Moment hierarchy for the spin-1/2 XXZ model in a field on a bond-depleted checkerboard lattice, J = (1, 1), Δ = 0.5, h = 1.5

Spins 1/2 with Pauli matrices X, Y, Z sit on an infinite checkerboard lattice with 1/2 of its bonds removed. Its 2D cell has four sites (A, B1, B2, C), and B1(1,0) is B1 shifted by (1,0) cells. Each cell's six bonds form two symmetry classes:
class 1, J₁ = 1: A–B1, A–B1(1,0), A–B2, A–B2(1,0) (making one-dimensional strands)
class 2, J₂ = 1: A–C, A–C(0,1) (making chains)
H = Σ J (XᵢXⱼ + YᵢYⱼ + Δ ZᵢZⱼ) − h Σ Zᵢ counts each bond once, with Δ = 0.5 and h = 1.5. Bound the ground-state energy per site, e.

Bounds and proved ranges are rounded outwards (lower ends down, upper ends up). Gaps and percentages come from the printed numbers.

Let t₁, t₂ be the means of ⟨XX + YY⟩ over each class, z₁, z₂ those of ⟨ZZ⟩ over each class and m(A), m(B), m(C) those of ⟨Z⟩ over each letter's sites. Then e = t₁ + 0.5 t₂ + 0.5 z₁ + 0.25 z₂ − 0.375 m(A) − 0.75 m(B) − 0.375 m(C). Averaged over spin rotations about z, a bond has ⟨XX⟩ = ⟨YY⟩ = t/2. Squares give a first bound. Products are symmetrized, so that anticommuting strings cancel, and a string outside H is bounded by ±1.
Call A site 0 and B1, B2, B1(1,0), B2(1,0), C, C(0,1) sites 1 to 6, with T₁ = X₀X₁+X₀X₂+X₀X₃+X₀X₄+Y₀Y₁+Y₀Y₂+Y₀Y₃+Y₀Y₄, T₂ = X₀X₅+X₀X₆+Y₀Y₅+Y₀Y₆, T₃ = Z₀Z₁+Z₀Z₂+Z₀Z₃+Z₀Z₄, T₄ = Z₀Z₅+Z₀Z₆ and T₅ = Z₀. For V = −5.22 − 0.49 T₁ − 0.45 T₂ − 0.49 T₃ − 0.69 T₄ + T₅,
  0 ≤ V² = 27.2484 + 5.1156 T₁ + 4.698 T₂ + 5.1156 T₃ + 7.2036 T₄ − 10.44 T₅ + 0.2401 T₁² + 0.441 T₁T₂ + 0.4802 T₁T₃ + 0.6762 T₁T₄ − 0.98 T₁T₅ + 0.2025 T₂² + 0.441 T₂T₃ + 0.621 T₂T₄ − 0.9 T₂T₅ + 0.2401 T₃² + 0.6762 T₃T₄ − 0.98 T₃T₅ + 0.4761 T₄² − 1.38 T₄T₅ + T₅².
On average T₁ = 4t₁, T₂ = 2t₂, T₃ = 4z₁, T₄ = 2z₂, T₅ = m(A), T₁² ≤ 32 − 8z₁, T₁T₂ ≤ 16, T₁T₃ = −4t₁, T₁T₄ = 0, T₁T₅ = 0, T₂² ≤ 8 − 4z₂, T₂T₃ = 0, T₂T₄ = −2t₂, T₂T₅ = 0, T₃² ≤ 16, T₃T₄ ≤ 8, T₃T₅ = 4m(B), T₄² ≤ 4, T₄T₅ = 2m(C) and T₅² = 1, so 18.5416 t₁ + 8.154 t₂ + 18.5416 z₁ + 13.5972 z₂ − 10.44 m(A) − 3.92 m(B) − 2.76 m(C) ≥ −55.7632.
Call B1 site 0 and A, A(−1,0) sites 1 to 2, with T₁ = X₀X₁+X₀X₂+Y₀Y₁+Y₀Y₂, T₂ = Z₀Z₁+Z₀Z₂ and T₃ = Z₀. For V = −1.8 − 0.42 T₁ − 0.13 T₂ + T₃,
  0 ≤ V² = 3.24 + 1.512 T₁ + 0.468 T₂ − 3.6 T₃ + 0.1764 T₁² + 0.1092 T₁T₂ − 0.84 T₁T₃ + 0.0169 T₂² − 0.26 T₂T₃ + T₃².
On average T₁ = 2t₁, T₂ = 2z₁, T₃ = m(B), T₁² ≤ 8 − 4z₁, T₁T₂ = −2t₁, T₁T₃ = 0, T₂² ≤ 4, T₂T₃ = 2m(A) and T₃² = 1, so 2.8056 t₁ + 0.2304 z₁ − 0.52 m(A) − 3.6 m(B) ≥ −5.7188.
Call C site 0 and A, A(0,−1) sites 1 to 2, with T₁ = X₀X₁+X₀X₂+Y₀Y₁+Y₀Y₂, T₂ = Z₀Z₁+Z₀Z₂ and T₃ = Z₀. For V = −1.71 − 0.42 T₁ − 0.06 T₂ + T₃,
  0 ≤ V² = 2.9241 + 1.4364 T₁ + 0.2052 T₂ − 3.42 T₃ + 0.1764 T₁² + 0.0504 T₁T₂ − 0.84 T₁T₃ + 0.0036 T₂² − 0.12 T₂T₃ + T₃².
On average T₁ = 2t₂, T₂ = 2z₂, T₃ = m(C), T₁² ≤ 8 − 4z₂, T₁T₂ = −2t₂, T₁T₃ = 0, T₂² ≤ 4, T₂T₃ = 2m(A) and T₃² = 1, so 2.772 t₂ − 0.2952 z₂ − 0.24 m(A) − 3.42 m(C) ≥ −5.3497.
Multiplying by 0.02471, 0.1814 and 0.08971 and adding gives e ≥ −2.89523 + R, with the remainder R = 0.03291 t₁ + 0.04984 t₂ + 0.00005 z₁ − 0.05951 z₂ − 0.00117 m(A) − 0.0001 m(B) + 0.000008 m(C) (rounded away from zero). Since t₁ ≥ −2, t₂ ≥ −2, z₁ ≥ −1, z₂ ≤ 1, m(A) ≤ 1, m(B) ≤ 1 and m(C) ≥ −1, R ≥ −0.22634. So e ≥ −3.1216.

Any state bounds e from above. These repeat a unit along the given cell vectors, perhaps with commuting or disjoint gates on top, so that interval arithmetic can evaluate them on the infinite lattice.
optimized unit | repeated by | e ≤
four unentangled spins | (1,0) (0,1) | −1.8778
four spins with 6 commuting gates exp(−iθSᶻSᶻ), one a bond, in local axes | (1,0) (0,1) | −2.1588
one 16-site cluster | (2,1) (2,−1) | −2.1173
one 16-site cluster joined by three 4-site gates | (3,−1) (1,1) | −2.2130

The matrix ⟨P†Q⟩ over any list of operators is positive semidefinite in every state. A ground state averaged over symmetries keeps its energy, so entries can be equated under translations and 4 point operations, and many vanish or coincide by spin symmetries and time reversal. Optimizing over the remaining entries, or moments, is a semidefinite program, whose dual certificate is verified in interval arithmetic. Lists are centred on A, B1 and C, with 1 included, and reach is the sum of an operator's sites' distances from the centre, in bonds. For example, with A, B1, C, B2 as sites 0 to 3, the matrix's real part includes
P \ Q | X₀ | X₁ | X₂ | iZ₀Y₂ | iZ₀Y₃
X₀ | 1 | (1/2)t₁ | (1/2)t₂ | (1/2)t₂ | (1/2)t₁
X₁ | (1/2)t₁ | 1 | ⟨X₁X₂⟩ | 0 | 0
X₂ | (1/2)t₂ | ⟨X₁X₂⟩ | 1 | −z₂ | 0
iZ₀Y₂ | (1/2)t₂ | 0 | −z₂ | 1 | ⟨Y₂Y₃⟩
iZ₀Y₃ | (1/2)t₁ | 0 | 0 | ⟨Y₂Y₃⟩ | 1

rung | operators added (how many at each centre) | moments | e ≥ | relative gap to −2.2130 | seconds
1 | X, Y, Z to reach 1 (21+9+9); H's own bond strings to reach 1 (18+6+6) | 41 | −2.3981 | 8.4% | <0.1
2 | X, Y, Z to reach 2 (33+36+39); H's own bond strings to reach 3 (36+36+36) | 290 | −2.3981 | 8.4% | 0.1
3 | other Pauli strings on bonds to reach 3 (72+72+72) | 527 | −2.2794 | 3.0% | 0.4
4 | products of spins two steps apart to reach 2 (171+90+99) | 1398 | −2.2688 | 2.5% | 2
5 | X, Y, Z to reach 5 (201+156+159); other Pauli strings on bonds to reach 5 (180+120+132) | 3893 | −2.2467 | 1.5% | 12
Three-spin products live on connected triples.

Starting from rung 4's −2.2688, each group of operators is either dropped or extended by one shell, and the extensions' gains were used to choose rung 5:
operators | e ≥ if dropped | next reach (how many) | moments | e ≥ if extended
X, Y, Z | −2.2794 | 3 (87+54+57) | 1835 | −2.2579
H's own bond strings | −2.2713 | 5 (90+60+66) | 2090 | −2.2664
other Pauli strings on bonds | −2.2809 | 5 (180+120+132) | 2217 | −2.2600
products of spins two steps apart | −2.2794 | not run | – | –
three-spin products | absent | 2 (405+27+27) | 1946 | −2.2650
Dropping other Pauli strings on bonds costs most, 0.0121 or 22% of that rung's gap. Of the extensions that were run, that of X, Y, Z gains most, 0.0109 or 20% of that rung's gap.

Rung 5 raises the −3.1216 worked out above to −2.2467, with a separate certificate that isn't printed. So −2.2467 ≤ e ≤ −2.2130, which is 0.3352 to 0.3689 below the unentangled state's −1.8778. Diagonalizing 16 sites with periods (2,1) (2,−1) gives an uncertified −2.2601, which the lower bound rules out for the infinite lattice. Minimizing and maximizing a mean under rung 4 and e ≤ −2.2130 bounds it too.
symmetry-averaged mean | rung 5, uncertified | best trial state | proved range
t₁ | −0.833 | −0.793 | −1.044 to −0.592
t₂ | −0.789 | −0.721 | −1.108 to −0.423
z₁ | −0.392 | −0.455 | not run
z₂ | −0.384 | −0.438 | not run
m(A) | −0.305 | −0.387 | not run
m(B) | 0.743 | 0.762 | not run
m(C) | 0.758 | 0.789 | 0.394 to 0.944
XX on A–A(1,0) (2 steps) | 0.293 | not run | 0.064 to 0.514
XX on A–A(0,1) (2 steps) | 0.232 | not run | −0.108 to 0.504
XX on A–C(1,0) (3 steps) | −0.184 | not run | −0.467 to 0.073
XX on A–B1(−1,0) (3 steps) | −0.186 | not run | not run
XX on A–A(2,0) (4 steps) | 0.209 | not run | not run

At other values of h, rung 4 and a state with commuting gates, its repeating unit and angles chosen afresh for each row, give these bounds, beside some of the rung's uncertified means:
h | e ≥ | e ≤ | relative gap | m(A) | m(B) | m(C) | XX on A–A(1,0)
0 | −1.8208 | −1.7606 | 3.4% | 0.00 | 0.00 | 0.00 | 0.41
0.5 | −1.8795 | −1.8135 | 3.6% | −0.12 | 0.34 | 0.35 | 0.40
1 | −2.0395 | −1.9568 | 4.2% | −0.22 | 0.60 | 0.61 | 0.37
2 | −2.5226 | −2.3922 | 5.5% | −0.29 | 0.78 | 0.79 | 0.34
2.5 | −2.7806 | −2.6445 | 5.1% | −0.26 | 0.78 | 0.78 | 0.35
3.5 | −3.3224 | −3.2084 | 3.6% | −0.07 | 0.80 | 0.80 | 0.45